A particle in a wavy disc with the harmonics 1 and 4

A hard wall follows (1.25ρ cos t, ρ sin t), with ρ = 1 + 0.4 cos t − 0.05 cos 4t. Bound the lowest eigenvalue λ of the continuum −∇² inside.

Bounds, including those on the sums u and v, are rounded outwards (lower ones down, upper ones up). Percentages come from the printed bounds.

The area is 1.3515625π, so Faber–Krahn gives λ ≥ 4.278. In polar coordinates, these two sums solve −∇²ψ = k²ψ exactly, for k = 2.07 and 2.12:

u = J₀(2.07r) + 0.97 J₁(2.07r) cos θ + 0.53 J₂(2.07r) cos 2θ + 0.51 J₃(2.07r) cos 3θ − 1.9 J₄(2.07r) cos 4θ + 5 J₅(2.07r) cos 5θ − 12 J₆(2.07r) cos 6θ + 19 J₇(2.07r) cos 7θ − 21 J₈(2.07r) cos 8θ
v = J₀(2.12r) + 1.1 J₁(2.12r) cos θ + 0.5 J₂(2.12r) cos 2θ + 0.64 J₃(2.12r) cos 3θ − 2 J₄(2.12r) cos 4θ + 4.9 J₅(2.12r) cos 5θ − 11 J₆(2.12r) cos 6θ + 17 J₇(2.12r) cos 7θ − 18 J₈(2.12r) cos 8θ

Along the part of the wall that symmetry doesn't repeat, with each term rounded to four decimals and left out if that gives zero:

t | r, θ | u on the wall | v on the wall
0° | 1.687, 0.0° | −0.3792 + 0.1361 + 0.2435 + 0.1968 − 0.3864 + 0.3991 − 0.3021 + 0.1266 − 0.0319 = 0.0025 | −0.3895 + 0.1154 + 0.2241 + 0.2536 − 0.4326 + 0.4290 − 0.3124 + 0.1312 − 0.0326 = −0.0138
15° | 1.681, 12.1° | −0.3773 + 0.1383 + 0.2229 + 0.1579 − 0.2540 + 0.1937 − 0.0886 + 0.0114 + 0.0037 = 0.0080 | −0.3880 + 0.1190 + 0.2053 + 0.2035 − 0.2845 + 0.2082 − 0.0917 + 0.0119 + 0.0037 = −0.0126
30° | 1.635, 24.8° | −0.3616 + 0.1633 + 0.1619 + 0.0510 + 0.0566 − 0.1970 + 0.2200 − 0.1034 + 0.0241 = 0.0149 | −0.3753 + 0.1511 + 0.1500 + 0.0659 + 0.0635 − 0.2121 + 0.2278 − 0.1074 + 0.0246 = −0.0119
45° | 1.509, 38.7° | −0.2989 + 0.2211 + 0.0565 − 0.0738 + 0.2555 − 0.2476 + 0.1042 + 0.0007 − 0.0089 = 0.0088 | −0.3198 + 0.2250 + 0.0531 − 0.0961 + 0.2882 − 0.2676 + 0.1083 + 0.0007 − 0.0091 = −0.0173
60° | 1.308, 54.2° | −0.1461 + 0.2492 − 0.0785 − 0.1243 + 0.1461 + 0.0022 − 0.0646 + 0.0235 − 0.0014 = 0.0061 | −0.1741 + 0.2693 − 0.0750 − 0.1635 + 0.1659 + 0.0024 − 0.0674 + 0.0246 − 0.0014 = −0.0192
75° | 1.099, 71.5° | 0.0695 + 0.1677 − 0.1731 − 0.0738 − 0.0279 + 0.0636 − 0.0108 − 0.0061 + 0.0011 = 0.0102 | 0.0399 + 0.1867 − 0.1673 − 0.0978 − 0.0319 + 0.0694 − 0.0113 − 0.0064 + 0.0011 = −0.0176
90° | 0.950, 90.0° | 0.2432 − 0.1830 − 0.0608 + 0.0131 − 0.0004 = 0.0121 | 0.2158 − 0.1780 − 0.0697 + 0.0138 − 0.0004 = −0.0185
105° | 0.888, 108.5° | 0.3181 − 0.1793 − 0.1333 + 0.0438 − 0.0130 − 0.0236 − 0.0032 + 0.0014 + 0.0002 = 0.0111 | 0.2923 − 0.2032 − 0.1300 + 0.0584 − 0.0150 − 0.0259 − 0.0034 + 0.0015 + 0.0002 = −0.0251
120° | 0.881, 125.8° | 0.3261 − 0.3303 − 0.0521 + 0.0497 + 0.0371 − 0.0004 − 0.0070 − 0.0017 − 0.0001 = 0.0213 | 0.3005 − 0.3745 − 0.0508 + 0.0663 + 0.0426 − 0.0004 − 0.0073 − 0.0018 − 0.0001 = −0.0255
135° | 0.868, 141.3° | 0.3414 − 0.4404 + 0.0355 + 0.0220 + 0.0396 + 0.0208 + 0.0048 − 0.0001 = 0.0236 | 0.3162 − 0.4998 + 0.0347 + 0.0293 + 0.0455 + 0.0228 + 0.0051 − 0.0001 = −0.0463
150° | 0.809, 155.2° | 0.4124 − 0.5074 + 0.0947 − 0.0112 + 0.0054 + 0.0085 + 0.0044 + 0.0010 + 0.0001 = 0.0079 | 0.3891 − 0.5778 + 0.0926 − 0.0150 + 0.0062 + 0.0094 + 0.0047 + 0.0010 + 0.0001 = −0.0897
165° | 0.727, 167.9° | 0.5093 − 0.5298 + 0.1128 − 0.0253 − 0.0150 − 0.0045 − 0.0008 = 0.0467 | 0.4889 − 0.6059 + 0.1105 − 0.0338 − 0.0173 − 0.0049 − 0.0009 = −0.0634
180° | 0.687, 180.0° | 0.5543 − 0.5296 + 0.1129 − 0.0269 − 0.0183 − 0.0070 − 0.0020 − 0.0003 = 0.0831 | 0.5354 − 0.6068 + 0.1108 − 0.0361 − 0.0211 − 0.0077 − 0.0021 − 0.0003 = −0.0279

A fine grid with a bound on the second derivative proves u ≥ 0.0023 and v ≤ −0.011 on the whole wall. As v(0) = 1, a nodal domain of v lies inside, so λ ≤ 2.12² = 4.4944. If u were negative somewhere inside, that nodal domain would have the level 2.07², and so by Faber–Krahn an area of at least 1.349π. For r ≤ 0.1, |Jₘ(x)| ≤ (x/2)ᵐ/m! gives u ≥ J₀(0.207) − 0.104 > 0. The remaining area 1.3415625π is too small. So u is positive, and by Barta λ ≥ 2.07² = 4.2849. Linear programs for the coefficients, which must leave a margin for the gaps in the grid, give:

highest order | lower | upper | gap/upper | time
0 | 2.03 | none found | – | 0.2 s
1 | 3.39 | 6.41 | 47% | 0.4 s
2 | 4.10 | 4.64 | 12% | 0.4 s
4 | 4.21 | 4.51 | 6.7% | 0.5 s
7 | 4.327 | 4.400 | 1.7% | 0.7 s
11 | 4.339 | 4.389 | 1.1% | 0.9 s
17 | 4.343 | 4.386 | 0.98% | 1.3 s

The best lower bound, 4.343, beats Faber–Krahn by 1.5%.